The saturation field of a Heisenberg magnet on the infinite square lattice with diagonal bonds

Site i has spin sᵢ and spin vector Sᵢ (ħ = 1), for which its name also stands. Letters name the sites of a cell, subscripts give the cell's coordinates, and H is the sum of h over all translations. When −BΣᵢ Sᵢᶻ is added, the fully polarized state is a ground state exactly when B ≥ B*. Enclose B* for
  (a) h = 2a₀₀·a₁₀ + 2a₀₀·a₀₁ + a₀₀·a₁₁ + a₀₁·a₁₀, with all spins 1/2
  (b) h = 2a₀₀·a₁₀ + 2a₀₀·a₀₁ + 3a₀₀·a₁₁ + 3a₀₁·a₁₀, with all spins 1
  (c) h = a₀₀·a₁₀ + a₀₀·a₀₁ + a₀₀·a₁₁ + a₀₁·a₁₀, with all spins 1
  (d) h = 2a₀₀·a₁₀ + 2a₀₀·a₀₁ + 3a₀₀·a₁₁ + 3a₀₁·a₁₀, with all spins 1/2

(a) Put nᵢ = sᵢ − Sᵢᶻ ≥ 0 and let J be the couplings. Counted from the polarized state, the energy is Σ Jnᵢnⱼ + Σ (B − Σⱼ Jsⱼ)nᵢ plus the transverse exchange. With |A|² = A†A, that exchange is the cross part of W/2, where
  W = |a₀₀⁺ + a₁₀⁺ + a₀₁⁺ + a₁₁⁺|² + translates.
The rest of W is Σ κᵢSᵢ⁻Sᵢ⁺, and Sᵢ⁻Sᵢ⁺ = nᵢ(2sᵢ + 1 − nᵢ) ≤ 2sᵢnᵢ. Both W and Σ Jnᵢnⱼ are nonnegative and can be dropped. So no number of flips lowers the energy once B ≥ Σⱼ Jsⱼ + κᵢsᵢ at every site:
site | Σⱼ Jsⱼ | κᵢ | field
a | 6 | 1 + 1 + 1 + 1 = 4 | 8
So B* ≤ 8.

One magnon, made by Σ uᵢSᵢ⁻, lowers the energy if B < Σ Jsᵢsⱼ(uᵢ − uⱼ)²/Σ sᵢuᵢ². With u = (1), changing sign from cell to cell along y,
  B* ≥ [2²]/[(1/2)·1²] = 8. The bounds meet, so B* = 8.

(b) Now
  W = 2|a₀₀⁺ + a₁₁⁺|² + 2|a₁₀⁺ + a₀₁⁺|² + |a₀₀⁺ + a₁₀⁺ + a₀₁⁺ + a₁₁⁺|² + translates.
It is enough that B reach these fields:
site | Σⱼ Jsⱼ | κᵢ | field
a | 20 | 2 + 2 + 2 + 2 + 1 + 1 + 1 + 1 = 12 | 32
So B* ≤ 32.

With u = (1), changing sign from cell to cell along y,
  B* ≥ [8·2²]/[1²] = 32. The bounds meet, so B* = 32.

(c) Now
  W = (1/2)|a₀₀⁺ + a₁₁⁺|² + (1/2)|a₁₀⁺ + a₀₁⁺|² + (1/2)|a₀₀⁺ + a₁₀⁺ + a₀₁⁺ + a₁₁⁺|² + translates.
It is enough that B reach these fields:
site | Σⱼ Jsⱼ | κᵢ | field
a | 8 | 1/2 + 1/2 + 1/2 + 1/2 + 1/2 + 1/2 + 1/2 + 1/2 = 4 | 12
So B* ≤ 12.

With u = (1), changing sign from cell to cell along y,
  B* ≥ [3·2²]/[1²] = 12. The bounds meet, so B* = 12.

(d) Now
  W = 2|a₀₀⁺ + a₁₁⁺|² + 2|a₁₀⁺ + a₀₁⁺|² + |a₀₀⁺ + a₁₀⁺ + a₀₁⁺ + a₁₁⁺|² + translates.
It is enough that B reach these fields:
site | Σⱼ Jsⱼ | κᵢ | field
a | 10 | 2 + 2 + 2 + 2 + 1 + 1 + 1 + 1 = 12 | 16
So B* ≤ 16.

With u = (1), changing sign from cell to cell along y,
  B* ≥ [2·2²]/[(1/2)·1²] = 16. The bounds meet, so B* = 16.